SU(4) electrons at fillings 2/5, 2/3 and 5/2 of graphene's N = 2 Landau level, with softened Coulomb repulsion

Electrons with four degenerate flavours on the infinite plane are confined to graphene's N = 2 Landau level, with ν particles per flux quantum. Lengths are in magnetic lengths ℓ, and energies in e²/ℓ. The Coulomb law is softened over a length 0.6. The pair potential is v(r) = 1/√(r² + 0.36), with transform v̂(k) = 2π exp(−0.6k)/k. The level's form factor is F = 1 − (3/4)x + (1/16)x², with x = k². We bound ε, the least interaction energy per particle less the uniform mean field, over all flavour states, in this projected model.

Bounds are rounded outwards: lower ones and their terms down, and upper ones (the trial states' energies) up. Gaps and percentages come from the printed numbers.

The guiding centres Rⱼ have a structure factor s = ⟨|Σⱼ exp(ik·Rⱼ)|²⟩/N ≥ 0, averaged over angles and without the mean density's peak. Write x = k² and [f] = ∫s f exp(−x/2) dx. A particle has on average aₘ = 2ν − 2(−1)ᵐ + [Lₘ] ≥ 0 partners of relative angular momentum m, with Laguerre's Lₘ(x). Swapping a pair's flavours gives −(−1)ᵐ, so the SU(4) generators' structure factor, also nonnegative, has moments [Lₘ]′ = 15/2 − (5/4)aₘ for even m and −15/2 + (3/4)aₘ for odd m. Pairs of holes can't be negative in number either, so aₘ ≥ 20 − 40/ν for odd m and 12 − 24/ν for even m. With U = (1 − (3/4)x + (1/16)x²)² v̂/(4π), ε = ε₀ + [U]/2, where ε₀ = −½∫U exp(−x/2) dx = −0.25464, rounded down. Since s ≥ 0, any W ≤ U has [W] ≤ [U], and any Y ≥ 0 has [Y] ≥ 0. A certificate is a W whose moment the constraints bound from below. Interval arithmetic proves each inequality for all x > 0.

ν = 2/5.
W = 0.0155L₀ + 0.0096L₂ + 0.0091L₃ + 0.0045L₄ + 0.001L₅ = 0.0397 − 0.0695x + 0.0739x²/2 − 0.0371x³/6 + 0.0095x⁴/24 − 0.001x⁵/120 ≤ U

x | 0.5 | 1 | 1.6 | 2.5 | 4 | 7.5 | 9.5 | 17.1
U | 0.1899 | 0.0268 | 0.0003 | 0.0287 | 0.0753 | 0.0434 | 0.0060 | 0.4209
W | 0.0134 | 0.0014 | 0.0003 | 0.0149 | 0.0500 | 0.0430 | −0.0080 | 0.3987

So [W] = 0.039 − 0.0794ν + 0.0155a₀ + 0.0096a₂ + 0.0091a₃ + 0.0045a₄ + 0.001a₅, and ε ≥ −0.25464 + 0.00362 = −0.25102.

ν = 2/3. No short certificate was found that gains much.

ν = 5/2. No short certificate was found that gains much.

Upper bounds come from Hartree–Fock states with full flavours and one partly filled. Uniform occupation f of a flavour gives its particles fε₀.

State | ν = 2/5 | ν = 2/3 | ν = 5/2
uniform occupation | −0.1018 | −0.1697 | −0.2291
stripes | −0.2212 (period 5.6) | −0.2347 (period 5.6) | −0.2493 (period 5.6)
triangular Wigner crystal | −0.2182 | −0.2365 (of holes) | −0.2479
triangular crystal of 2-particle bubbles | −0.2284 | −0.2403 (of holes) | −0.2494
triangular crystal of 3-particle bubbles | −0.2221 | −0.2320 (of holes) | −0.2496
triangular crystal of 4-particle bubbles | −0.2064 | −0.2187 (of holes) | −0.2485

Optimized lower bounds follow, first from the pair constraints up to a given m, and last with one group of them left out.

Constraints | ν = 2/5 | ν = 2/3 | ν = 5/2 | Time
s ≥ 0 alone | −0.2547 | −0.2547 | −0.2547 | –
m ≤ 1 | −0.2547 | −0.2547 | −0.2547 | 0.04 s
m ≤ 3 | −0.2536 | −0.2547 | −0.2547 | 0.09 s
m ≤ 5 | −0.2510 | −0.2547 | −0.2547 | 0.07 s
m ≤ 7 | −0.2510 | −0.2547 | −0.2547 | 0.1 s
m ≤ 11 | −0.2509 | −0.2547 | −0.2547 | 0.2 s
m ≤ 15 | −0.2509 | −0.2547 | −0.2547 | 0.2 s
m ≤ 19 | −0.2509 | −0.2547 | −0.2547 | 0.2 s
m ≤ 19 without aₘ ≥ 0 | −0.2547 | −0.2547 | −0.2547 | –
m ≤ 19 without the flavour channel | −0.2509 | −0.2547 | −0.2547 | –
m ≤ 19 without hole pairs | – | – | −0.2547 | –

With gaps relative to the best trial energy:
At ν = 2/5, −0.2509 ≤ ε ≤ −0.2284 (9.9%); at maximal polarization, the pair constraints of the one partly filled flavour give ε ≥ −0.2502.
At ν = 2/3, −0.2547 ≤ ε ≤ −0.2403 (6.0%); at maximal polarization, the pair constraints of the one partly filled flavour give ε ≥ −0.2512.
At ν = 5/2, −0.2547 ≤ ε ≤ −0.2496 (2.0%); at maximal polarization, the pair constraints of the one partly filled flavour give ε ≥ −0.2544.

The first amplitudes at the relaxations' optima are uncertified, and 0 means under 0.0005. They're left out for ν = 2/3 and ν = 5/2.

m | 0 | 1 | 2 | 3 | 4 | 5 | 6 | 7
pseudopotential Vₘ | 0.445 | 0.367 | 0.336 | 0.300 | 0.265 | 0.236 | 0.213 | 0.196
ν = 2/5: aₘ with pair constraints | 0 | 1.25 | 0 | 0 | 0 | 0 | 2.46 | 4.18
in the best trial state | 0 | 1.14 | 0 | 0.86 | 0 | 1.68 | 0 | 2.07